The magnetic field that flips a spin in a two-electron centre of charge 4 with g = 4

In atomic units and in the continuum, two electrons with g-factor 4 have H = Σ ((pᵢ + B × rᵢ/2)²/2 − 4/rᵢ + 2B·sᵢ) + 1/r₁₂. Bound B*, the infimum of the field strengths at which the lowest triplet is below the lowest singlet.

Final and intermediate bounds are rounded outwards (lower ones down, upper ones up), with their coefficients rounded in the safe direction. Gaps come from the printed bounds.

1. Triplets from below. Drop the repulsion, so that a triplet fills two different orbitals. With m the angular momentum along B and ρ the distance from that axis, the field adds mB/2 + B²ρ²/8, so levels with m = 0 can only rise. For m ≠ 0, (m² − 1)/ρ² + B²ρ²/4 ≥ B√(m² − 1) ≥ B(|m| − 1) gives (m/ρ + Bρ/2)² ≥ 1/ρ² − B, so those lie at most B/2 below the field-free 2p level. The two lowest orbitals are at least −8 and −2 − B/2, and with their spins a triplet has at least −10 − 5B/2.

2. A singlet. Two electrons in e^(−3.69r) repel by 5·3.69/8 and have ⟨ρ²⟩ = 2/3.69², so their energy is 3.69² − (8 − 5/8)·3.69 + B²/(2·3.69²) ≤ −13.59 + 0.0368B². Since −13.59 + 0.0368·1.40² ≤ −10 − (5/2)·1.40, no triplet is lower up to B = 1.40.

3. Singlets from below. By the diamagnetic inequality, no singlet lies below the field-free ground state. There the repulsion is at least 1/⟨r₁₂⟩ = 64/35 times the projector on the bare 1s² (Bazley), and the next bare level is 6 higher. That gives −16 + min(64/35, 6) ≥ −14.18.

4. A triplet at B = 2.6. e^(−4r) has 4²/2 − 4·4 + 2.6²/(4·4²) ≤ −7.894, and (x − iy)e^(−2.3r), with ⟨ρ²⟩ = 6/2.3², has 2.3²/2 − 4·2.3/2 − 2.6/2 + 3·2.6²/(4·2.3²) ≤ −2.296. They are orthogonal and exchange only lowers their determinant, so by Newton's theorem they repel by at most the second's ⟨1/r⟩ = 2.3/2. With both spins down the total is at most −7.894 − 2.296 + 1.15 − 5.2 = −14.24 < −14.18, below every singlet.

Result: 1.40 ≤ B* ≤ 2.6. The gap is 46.2% of the upper bound, 2.6.

Second case. Two electrons with g-factor 6 have H = Σ ((pᵢ + B × rᵢ/2)²/2 − 4/rᵢ + 3B·sᵢ) + 1/r₁₂.

1. Triplets from below. The two lowest orbitals are at least −8 and −2 − B/2, and with their spins a triplet has at least −10 − 7B/2.

2. A singlet. Two electrons in e^(−3.69r) repel by 5·3.69/8 and have ⟨ρ²⟩ = 2/3.69², so their energy is 3.69² − (8 − 5/8)·3.69 + B²/(2·3.69²) ≤ −13.59 + 0.0368B². Since −13.59 + 0.0368·1.01² ≤ −10 − (7/2)·1.01, no triplet is lower up to B = 1.01.

3. Singlets from below. As in the last case.

4. A triplet at B = 1.7. e^(−4r) has 4²/2 − 4·4 + 1.7²/(4·4²) ≤ −7.954, and (x − iy)e^(−2r), with ⟨ρ²⟩ = 6/2², has 2²/2 − 4·2/2 − 1.7/2 + 3·1.7²/(4·2²) ≤ −2.308. They are orthogonal and exchange only lowers their determinant, so by Newton's theorem they repel by at most the second's ⟨1/r⟩ = 2/2. With both spins down the total is at most −7.954 − 2.308 + 1 − 5.1 = −14.362 < −14.18, below every singlet.

Result: 1.01 ≤ B* ≤ 1.7. The gap is 40.6% of the upper bound, 1.7.

Third case. Two electrons with g-factor 10 have H = Σ ((pᵢ + B × rᵢ/2)²/2 − 4/rᵢ + 5B·sᵢ) + 1/r₁₂.

1. Triplets from below. The two lowest orbitals are at least −8 and −2 − B/2, and with their spins a triplet has at least −10 − 11B/2.

2. A singlet. Two electrons in e^(−3.69r) repel by 5·3.69/8 and have ⟨ρ²⟩ = 2/3.69², so their energy is 3.69² − (8 − 5/8)·3.69 + B²/(2·3.69²) ≤ −13.59 + 0.0368B². Since −13.59 + 0.0368·0.649² ≤ −10 − (11/2)·0.649, no triplet is lower up to B = 0.649.

3. Singlets from below. As in the last case.

4. A triplet at B = 0.98. e^(−4r) has 4²/2 − 4·4 + 0.98²/(4·4²) ≤ −7.984, and (x − iy)e^(−1.8r), with ⟨ρ²⟩ = 6/1.8², has 1.8²/2 − 4·1.8/2 − 0.98/2 + 3·0.98²/(4·1.8²) ≤ −2.247. They are orthogonal and exchange only lowers their determinant, so by Newton's theorem they repel by at most the second's ⟨1/r⟩ = 1.8/2. With both spins down the total is at most −7.984 − 2.247 + 0.9 − 4.9 = −14.231 < −14.18, below every singlet.

Result: 0.649 ≤ B* ≤ 0.98. The gap is 33.8% of the upper bound, 0.98.